Zero-range trimers of two identical ⁸⁸Sr bosons and one ³⁹K atom

Two identical ⁸⁸Sr bosons and one ³⁹K atom are at rest in the continuum, with orbital angular momentum L = 0. Units are such that ħ²/2m = 39/88 and 1. The ⁸⁸Sr–³⁹K pairs alone have zero-range s-wave forces, which act only while the third particle's wave number q is below Λ = 1. The scattering length is a = −30, −200, −1000, ∞, 1000, 300 or 40. Enclose the trimers' energies E = −B.

Bounds and ranges are rounded outwards (lower ends down, upper ends up), with λ rounded up. Percentage excesses and successive ratios come from the printed bounds.

Counting levels. Below the dimer threshold, the number of levels under −B equals the number of eigenvalues above 1 of the Skorniakov–Ter-Martirosian kernel K(q, q′) on 0 < q < Λ (Birman–Schwinger). With k = ħ²/2m, a pair ij and its spectator l have kinetic energy κp² + νq², where κ = kᵢ + kⱼ and ν = kₗ + kᵢkⱼ/κ, and d(q) is the pair's inverse scattering amplitude. Passing a particle k from a pair κ to a pair κ′ contributes w/(π sin φ) times the Legendre function Q₀(z) = artanh(1/z), where sin φ = k/√(κκ′) and w counts the exchanges:
⁸⁸Sr–³⁹K has κ = 127/88 and ν ≈ 0.7503, so d(q) = √(0.5199q² + (88/127)B) − 1/a;
w = 1 and sin φ ≈ 0.6929 give K ≈ 0.4594 Q₀[((127/88)q² + (127/88)q′² + B)/(2qq′)]/√(d(q) d(q′)).
These decimals are rounded, and everything is calculated from the unrounded κ, ν and sin φ.

Scale invariance. At B = 1/a = 0 and without the cut-off, K multiplies q^(is − 1/2) by 2w sinh(φs)/[s sin 2φ cosh(πs/2)]. At s = 0 and φ ≈ 0.76552 this becomes 2wφ/sin 2φ, which is at most λ = 1.533. It falls to 1 at s₀ ∈ [0.66629, 0.66630], so when every a is infinite there is an Efimov tower, with energy ratios tending to exp(2π/s₀) ≈ 1.246×10⁴. Since Q₀ is positive and falls as B grows, Schur's test rules out levels below −B if d(q) ≥ λq√(ν/κ) for all q < Λ. Take a = 40, where the threshold is at B ≈ 0.0009020. The worst q is Λ, so B ≤ κ(λΛ√(ν/κ) + 1/a)² − νΛ² ≤ 1.10.

Sharper tests. A trace of K² or K⁴ below 1 also excludes levels. For two-sided bounds, K is interpolated at n Gauss points on each of about 7 panels (more at shallower depths). Analyticity bounds the error in the Hilbert–Schmidt norm by a δ ∝ 3⁻ⁿ, and no eigenvalue moves by more. For the lowest level:
test | B ≥ | B ≤ | its excess over the best lower bound | time
Schur's test | – | 1.10 | 16847% | <0.01 s
tr K² < 1 | – | 0.00868 | 34% | 0.04 s
tr K⁴ < 1 | – | 0.0066128 | 1.9% | 0.04 s
n = 7, δ ≈ 0.17 | 0.0024 | 0.023 | 254% | 0.05 s
n = 10, δ ≈ 0.0062 | 0.00621 | 0.00678 | 4.5% | 0.07 s
n = 14, δ ≈ 7.6×10⁻⁵ | 0.006487 | 0.006495 | 0.061% | 0.07 s
n = 19, δ ≈ 3.1×10⁻⁷ | 0.006491011 | 0.006491059 | 0.00074% | 0.09 s
At that level K's largest eigenvalues in size are about 1.000, 0.341, 0.112, 0.039 and 0.014; all but the 1 are slack in the traces. As the depth below threshold shrinks, the three highest eigenvalues rise (uncertified; the trace runs over all, unrounded):
depth | first | second | third | tr K²
0.6 | 0.1991 | 0.0110 | 0.00078 | 0.03976
0.06 | 0.6019 | 0.1139 | 0.0235 | 0.3758
0.006 | 0.9886 | 0.3332 | 0.1079 | 1.102
0.0006 | 1.388 | 0.6187 | 0.2464 | 2.381
6×10⁻⁵ | 1.887 | 0.8506 | 0.3640 | 4.447
6×10⁻⁷ | 2.459 | 0.9898 | 0.4383 | 7.260

The spectrum, with n = 19 (14 for the last column) and up to five levels. Depths are measured from the threshold.
a | threshold B | depths of the levels | any other is shallower than
−30 | 0 | none found | 8×10⁻¹²
−200 | 0 | [0.0008059, 0.0008060] | 8×10⁻¹²
−1000 | 0 | [0.001341, 0.001342] | 8×10⁻¹²
∞ | 0 | [0.0014873, 0.0014874]; [1.1928×10⁻⁷, 1.1930×10⁻⁷]; [9.5759×10⁻¹², 9.5772×10⁻¹²] | 8×10⁻¹²
1000 | 1.443×10⁻⁶ | [0.001636, 0.001637]; [1.826×10⁻⁶, 1.828×10⁻⁶] | 1×10⁻¹⁰
300 | 1.604×10⁻⁵ | [0.001992, 0.001993]; [5.583×10⁻⁶, 5.584×10⁻⁶] | 2×10⁻⁹
40 | 0.0009020 | [0.005589, 0.005590]; [9.675×10⁻⁸, 9.682×10⁻⁸] | 9×10⁻⁸
At a = ∞ successive ratios lie in [12466, 12470] and [12454, 12459], against the limit of about 1.246×10⁴. At a = −200 and −1000 the trimer is Borromean, as no pair binds.